Glauber dynamics of the Widom–Rowlinson mixture on the Lieb lattice

Every site of the Lieb lattice (each corner site has 4 neighbours; each edge site has 2 neighbours) has a particle A or B, or none (0). A configuration's weight has a factor 0 per bond that joins A to B, 1/8 per particle on corner sites and 2 per particle on edge sites. At rate 1 each site is redrawn given the rest. Bound the generator's least nonzero decay rate Δ, for all large periodic systems whose sides are multiples of 6 cells.

All bounds and ranges are rounded outwards (lower limits down, upper ones up). The percentage width comes from the printed bounds.

Dobrushin's bound. A one-site difference between two coupled copies heals at rate 1. It spreads to a neighbour no faster than its influence, the total variation by which it changes that neighbour's law. So Δ ≥ 1 − Σ influence. Throughout, outside neighbours are treated as independent, even if shared or adjacent, which only adds cases. A site's law, as one neighbour (the partner) changes, with one row for each value of its odds, up to symmetry:
other neighbours | odds A:0:B without the partner | odds if the partner is A, 0, B | influence
corner site:
AAB | 0:1:0 | 0:1:0, 0:1:0, 0:1:0 | 0
000 | 1:8:1 | 1:8:0, 1:8:1, 0:8:1 | 1/9
AAA | 1:8:0 | 1:8:0, 1:8:0, 0:1:0 | 1/9
edge site:
0 | 2:1:2 | 2:1:0, 2:1:2, 0:1:2 | 2/3
A | 2:1:0 | 2:1:0, 2:1:0, 0:1:0 | 2/3
Here weighting corner and edge sites 7:2 multiplies each term by the neighbour's weight over the site's, and 1 − max((8/7)·2/3, 7·1/9) gives Δ ≥ 2/9.

Pairs. Minus the generator is a sum H of projectors hₓ = 1 − (conditional average over site x), which commute unless adjacent, so H² ≥ H + Σ{h,h′} over bonds. Also {h,h′} ≥ −c(th + h′/t) for any t > 0, with c the two sites' maximal correlation given the rest. The largest distinct values:
their odds without each other | joint weights | c²
1:8:0, 2:1:2 | [[2,1,0], [16,8,16], [0,0,0]] | 2/45
1:8:0, 0:1:2 | [[0,1,0], [0,8,16], [0,0,0]] | 16²/(1·24·9·16) = 2/27
1:8:1, 2:1:0 | [[2,1,0], [16,8,0], [0,1,0]] | 1/15
So c ≤ 0.2722. Then weighting corner and edge sites 7:5 multiplies each term by the neighbour's weight over the site's, and 1 − max((20/7)·0.2722, (14/5)·0.2722) gives Δ ≥ 0.222.

The coefficient of h may depend on the other sites, which h leaves alone. An exact check shows {h,h′} + ah + a′h′ ≥ 0 with these a, listed by the site's odds without its partner, for partner A, 0, B (a dash where h vanishes):
corner site: 1:8:0 → 0.16, 0.12, –; 1:8:1 → 0.3, 0.16, 0.3; 0:8:1 → –, 0.12, 0.16
edge site: 2:1:0 → −0.06, 0.68, –; 2:1:2 → −0.04, 0.32, −0.04; 0:1:2 → –, 0.68, −0.06
Over its bonds, a site's a add up, in some of the tightest cases, to 4·0.16 = 0.64 amid AAAA (corner); 3·0.12 + 0.3 = 0.66 amid A000 (corner); 4·0.16 = 0.64 amid 0000 (corner); 0.3 + 3·0.12 = 0.66 amid 000B (corner); 4·0.16 = 0.64 amid BBBB (corner); 0.68 − 0.04 = 0.64 amid A0 (edge); 2·0.32 = 0.64 amid 00 (edge). The largest possible sum is 0.66, so Δ ≥ 0.34.

Clusters. A semidefinite program shares the products in H² among the bonds and the connected sets of k sites, so that each set's Σb{h,h′} + Σah is ≥ 0 for every boundary. Then Δ ≥ 1 − Σa, summed over the sets that contain a site.
k | shapes | boundary cases | Δ ≥ (each a constant) | Δ ≥ (each a depends on the neighbours) | unknowns in the latter | seconds
2 | 1 | 12 | 0.230 | 0.371 | 14 | 0.04
3 | 2 | 46 | 0.400 | 0.508 | 48 | 0.2
4 | 2 | 90 | 0.519 | 0.576 | 80 | 2
Without the positive products of non-neighbours, k = 4 gives 0.428.

Upper bound. Δ ≤ ⟨H²⟩/⟨H⟩ for any test function. Take Σεₓuₓ, with u = 1, 0, −1 on A, 0, B and ε of one sign, of size 4:1 on corner and edge sites. With dₓ = hₓuₓ, the ratio is 1 + 2Σ_bonds Re(ε*ε′)⟨dd′⟩/Σ_sites |ε|²⟨d²⟩. Each average lies between its extremes over all boundary conditions of a surrounding patch:
patch | ⟨d²⟩ corner | ⟨d²⟩ edge | ⟨dd′⟩ | Δ ≤
6 sites (0.03 s) | 0.026 to 0.067 | 0.687 to 0.784 | −0.0429 to −0.0157 | 0.810
10 sites (0.08 s) | 0.0279 to 0.0295 | 0.73 to 0.767 | −0.0288 to −0.0164 | 0.739
12 sites (0.5 s) | 0.028 to 0.0294 | 0.74 to 0.766 | −0.0191 to −0.0176 | 0.719
Per cell, the last is 1 + (−32·0.0176)/(16·0.0294 + 2·0.766). So 0.576 ≤ Δ ≤ 0.719, a width of 20% of the upper bound.